Replacing the long-range repulsion in the cation of p-quinone methide by a short-range lower bound

The neutral parent is C₇H₆O, with the SMILES C=C1C=CC(=O)C=C1. Its eight heavy atoms, numbered in that order, have one π orbital each, and the eight bonds are 1–2–3–4–5–6, 7–8, 2–8 and 5–7. The Hamiltonian is H = −t Σ hᵢⱼ + Σ εᵢnᵢ + U Σ nᵢ↑nᵢ↓ + Σ Vᵢⱼ(nᵢ − 1)(nⱼ − 1), where hᵢⱼ = Σσ (c†ᵢσ cⱼσ + h.c.) hops along a bond. Here t = 2.4 eV and U = 11.26 eV. The site energy εᵢ is −4 eV on oxygen 6, and 0 elsewhere. The geometry is idealized as flat, with bonds of 1.4 Å, regular rings and radial bonds from the rings. The last sum has each pair of atoms once. At r Å apart, Vᵢⱼ is Ohno's form U/√(1 + (Ur/14.4)²) rounded to 0.01 eV, which at the shortest distances gives 7.59 eV at 1.40 Å, 5.25 eV at 2.425 Å and 4.68 eV at 2.80 Å.

E₀ is the lowest energy of this finite Pariser–Parr–Pople model with seven π electrons. How much of the repulsion can a short-range model keep, while staying below it as an operator?

Bounds are rounded outwards (lower ones down, upper ones up), and the uniform repulsion W is rounded down. Errors come from the printed numbers.

Up to one-body terms the repulsion is ½Σᵢⱼ Vᵢⱼnᵢnⱼ, with Vᵢᵢ = U. Its rows for inequivalent atoms are:
atom 1: 11.26, 7.59, 5.25, 3.67, 3.28, 2.51, 3.67, 5.25
atom 2: 7.59, 11.26, 7.59, 5.25, 4.68, 3.28, 5.25, 7.59
atom 3: 5.25, 7.59, 11.26, 7.59, 5.25, 3.67, 4.68, 5.25
atom 4: 3.67, 5.25, 7.59, 11.26, 7.59, 5.25, 5.25, 4.68
atom 5: 3.28, 4.68, 5.25, 7.59, 11.26, 7.59, 7.59, 5.25
atom 6: 2.51, 3.28, 3.67, 5.25, 7.59, 11.26, 5.25, 3.67

Put xᵢ = nᵢ − ρᵢ, with ρ = (0.56, 0.99, 0.89, 0.9, 0.8, 1.07, 0.9, 0.89) rounded from the symmetry-averaged density of H's numerical ground state and adjusted so that Σxᵢ = 0; all eigenvalues below are on such neutral vectors. If V − W is positive semidefinite on them, dropping ½x·(V − W)x can only lower the energy. This is Onsager's argument, and it leaves the repulsion W and a one-body potential. The simpler model's ground state, tried in the full H, also gives an upper bound. A uniform on-site W can be as large as V's least eigenvalue, 1.782 eV, whose charge pattern is (0.12, −0.47, 0.37, −0.37, 0.47, −0.12, −0.37, 0.37). With W = 1.78 eV, the dropped term's mean in H's numerical ground state is spread over V's eigenvectors as follows.

eigenvalue v | ⟨x²⟩ along it | ½(v − 1.78)⟨x²⟩
1.782 | 0.7806 | 0.001
2.597 | 0.5630 | 0.230
3.100 | 0.6151 | 0.406
4.125 | 0.4581 | 0.537
6.880 | 0.2368 | 0.604
8.920 | 0.1841 | 0.657
13.663 | 0.1412 | 0.839

A small semidefinite program then chooses, for each of two ranges, a W that is positive semidefinite on neutral vectors and makes that mean nearly least, and V − W ⪰ 0 is checked exactly after rounding. The table has one entry of each symmetry class where some W isn't 0.

atom or pair | V | W on-site | W up to one bond
1 | 11.26 | 5.95 | 4.43
2 | 11.26 | 0.17 | 1.32
3 | 11.26 | 2.57 | 6.00
4 | 11.26 | 2.46 | 6.00
5 | 11.26 | 0.21 | 1.54
6 | 11.26 | 5.68 | 4.29
1–2 | 7.59 | 0 | −0.50
2–3 | 7.59 | 0 | 0.60
3–4 | 7.59 | 0 | 2.91
4–5 | 7.59 | 0 | 0.65
5–6 | 7.59 | 0 | −0.36

Each interacting model's energy is certified by Cholesky factorization in every spin sector, in about 2.2 s. The best determinant found gives −21.511 eV, which is 0.892 eV above the last row's upper bound. Errors are measured from that bound, as shares of this correlation energy.

W | largest eigenvalue of V − W | dropped term's mean in H's state | Σ⟨nᵢ↑nᵢ↓⟩ in the simpler model | E₀ ≥ | E₀ ≤ | lower bound's error
none (Hartree) | 13.66 | 5.925 | 1.48 | −29.373 | −20.738 | 781%
uniform on-site | 11.88 | 3.274 | 1.29 | −26.159 | −21.695 | 421%
on-site | 11.02 | 2.323 | 1.22 | −25.027 | −21.994 | 294%
up to one bond | 10.67 | 0.928 | 1.15 | −23.487 | −22.172 | 122%
all of V | 0.00 | 0.000 | 1.13 | −22.404 | −22.403 | –

Cutting V off in the fluctuations x, while keeping the one-body potential, isn't safe. Taking U alone or U and the bonds' Vᵢⱼ as W leaves least eigenvalues of −9.48 and −10.21 eV in V − W, and gives energies of about −14.176 and −28.611 eV, the first of which is above E₀.